Temple and Schur bounds for Fe₄ as a triangle with a dangling site

All 4 sites are Fe³⁺ (s = 5/2). H = Σ J Sᵢ·Sⱼ over 4 bonds (model values, cm⁻¹):
J = 80 on 3–4
J = 70 on 1–3
J = 60 on 1–2, 2–3
Bound E(S), the lowest energy of total spin S, and find the ground state's spin.

Bounds are rounded outwards (lower ones down, upper ones up), and the squared elements w and the terms of Schur's sum are rounded up. Errors and differences come from the printed numbers.

With S(…) summing spins, H is H₀ = 60 S₁·S₂ + 70 S(1,2,4)·S₃ plus V = −10 S₂·S₃ + 10 S₃·S₄. If S(1,2) and S(1,2,4) have spins a and b, H₀ has Kambe's levels ε = 30 a(a+1) − 35 b(b+1) + 35 S(S+1) − 831.25. Piece by piece,
  −10 S₂·S₃ ≥ −10×(5/2)×(5/2) = −62.5
  10 S₃·S₄ ≥ −10×(5/2)×(5/2 + 1) = −87.5
So V ≥ −62.5 − 87.5 = −150.

By Weyl, a sector's nth level is at least its nth ε − 150; ρ is this bound for n = 2. Its first Kambe state has ⟨H⟩ = η ≥ E, where each bond of V adds J × projection factors × the dot product of the groups it joins. V's squared elements w to other states follow from 6j symbols, and only nonzero ones are listed. Temple gives E ≥ η − Σw/(ρ − η) if η < ρ. The Schur complement gives E ≥ L if L < ρ and Σ w/(ε − 150 − L) ≤ η − L.

S = 2, 21 multiplets: (a, b) = (2, 9/2) at ε = −1307.5, (3, 9/2) at −1127.5, (1, 7/2) at −1112.5, (2, 7/2) at −992.5, …
  η = −1307.5 − 10×(2/9)×(−55/4) + 10×(5/9)×(−55/4) = −4060/3, between −1353.334 and −1353.333, and ρ = −1277.5.
  To (3, 9/2) at −1127.5: w = 10²×1375/336 < 409.3
  To (1, 7/2) at −1112.5: w = 10²×40/9 < 444.5
  To (2, 7/2) at −992.5: w = (−10 − 2×10)²×125/324 < 347.3
  To (3, 7/2) at −812.5: w = 10²×5/84 < 5.953
  Temple: E ≥ −1353.334 − 1207.053/75.833 ≥ −1369.26.
  Schur: L = −1364.03 works, as 409.3/86.53 + 444.5/101.53 + 347.3/221.53 + 5.953/401.53 ≤ 4.731 + 4.379 + 1.568 + 0.015 = 10.693 ≤ 10.696.

S = 3, 24 multiplets: (a, b) = (3, 11/2) at ε = −1302.5, (2, 9/2) at −1097.5, (4, 11/2) at −1062.5, (3, 9/2) at −917.5, …
  η = −1302.5 − 10×(3/11)×(−65/4) + 10×(5/11)×(−65/4) = −29305/22, between −1332.046 and −1332.045, and ρ = −1247.5.
  To (2, 9/2) at −1097.5: w = 10²×729/154 < 473.4
  To (4, 11/2) at −1062.5: w = 10²×8125/4356 < 186.6
  To (3, 9/2) at −917.5: w = (−10 − 2×10)²×135/242 < 502.1
  To (4, 9/2) at −677.5: w = 10²×50/2541 < 1.968
  Temple: E ≥ −1332.046 − 1164.068/84.545 ≥ −1345.82.
  Schur: L = −1340.45 works, as 473.4/92.95 + 186.6/127.95 + 502.1/272.95 + 1.968/512.95 ≤ 5.094 + 1.459 + 1.84 + 0.004 = 8.397 ≤ 8.404.

S = 1, 15 multiplets: (a, b) = (1, 7/2) at ε = −1252.5, (2, 7/2) at −1132.5, (0, 5/2) at −1067.5, (1, 5/2) at −1007.5, …
  η = −1252.5 − 10×(1/7)×(−45/4) + 10×(5/7)×(−45/4) = −18435/14, between −1316.786 and −1316.785, and ρ = −1282.5.
  To (2, 7/2) at −1132.5: w = 10²×450/49 < 918.4
  To (0, 5/2) at −1067.5: w = 10²×25/9 < 277.8
  To (1, 5/2) at −1007.5: w = (−10 − 2×10)²×25/147 < 153.1
  To (2, 5/2) at −887.5: w = 10²×80/441 < 18.15
  Temple: E ≥ −1316.786 − 1367.45/34.285 ≥ −1356.68.
  Schur: L = −1336.91 works, as 918.4/54.41 + 277.8/119.41 + 153.1/179.41 + 18.15/299.41 ≤ 16.88 + 2.327 + 0.854 + 0.061 = 20.122 ≤ 20.124.

S = 4, 24 multiplets: (a, b) = (4, 13/2) at ε = −1237.5, (3, 11/2) at −1022.5, (5, 13/2) at −937.5, (2, 9/2) at −817.5, …
  η = −1237.5 − 10×(4/13)×(−75/4) + 10×(5/13)×(−75/4) = −16275/13, between −1251.924 and −1251.923, and ρ = −1172.5.
  To (3, 11/2) at −1022.5: w = 10²×1400/351 < 398.9
  To (5, 13/2) at −937.5: w = 10²×1875/2704 < 69.35
  To (4, 11/2) at −782.5: w = (−10 − 2×10)²×350/507 < 621.4
  To (5, 11/2) at −482.5: w = 10²×25/4563 < 0.5479
  Temple: E ≥ −1251.924 − 1090.1979/79.423 ≥ −1265.66.
  Schur: L = −1258.86 works, as 398.9/86.36 + 69.35/171.36 + 621.4/326.36 + 0.5479/626.36 ≤ 4.62 + 0.405 + 1.905 + 0.001 = 6.931 ≤ 6.936.

Diagonalization certifies −1359.2882 ≤ E(2) ≤ −1359.2881. Errors from that upper end, relative to η − E ≈ −1353.333 + 1359.2881 = 5.9551, with Schur and Ritz keeping the lowest Kambe states exactly:
  Weyl: ≥ −1457.5 (1649%)
  Temple: ≥ −1369.26 (167%)
  1 state: ≥ −1364.03 (80%), ≤ −1353.333 (100%)
  2 states: ≥ −1361.65 (40%), ≤ −1355.31 (67%)
  3 states: ≥ −1360.12 (14%), ≤ −1357.60 (28%)
  5 states: ≥ −1359.307 (0.32%), ≤ −1359.224 (1.1%)
  9 states: ≥ −1359.2882 (<0.01%), ≤ −1359.2880 (<0.01%)
With the true second level, about −1173.7, in place of ρ, Temple's formula would give −1353.333 − 1207.053/179.633 ≈ −1360.05, an error of 13%.

For other spins Weyl gives E(0) ≥ −1287.5 from (0, 5/2), E(5) ≥ −1262.5 from (5, 15/2), E(6) ≥ −842.5 from (5, 15/2), and no less for the rest. So S = 2 is lowest, by between −1340.45 + 1359.2881 = 18.8381 and −1332.045 + 1359.2882 = 27.2432 cm⁻¹.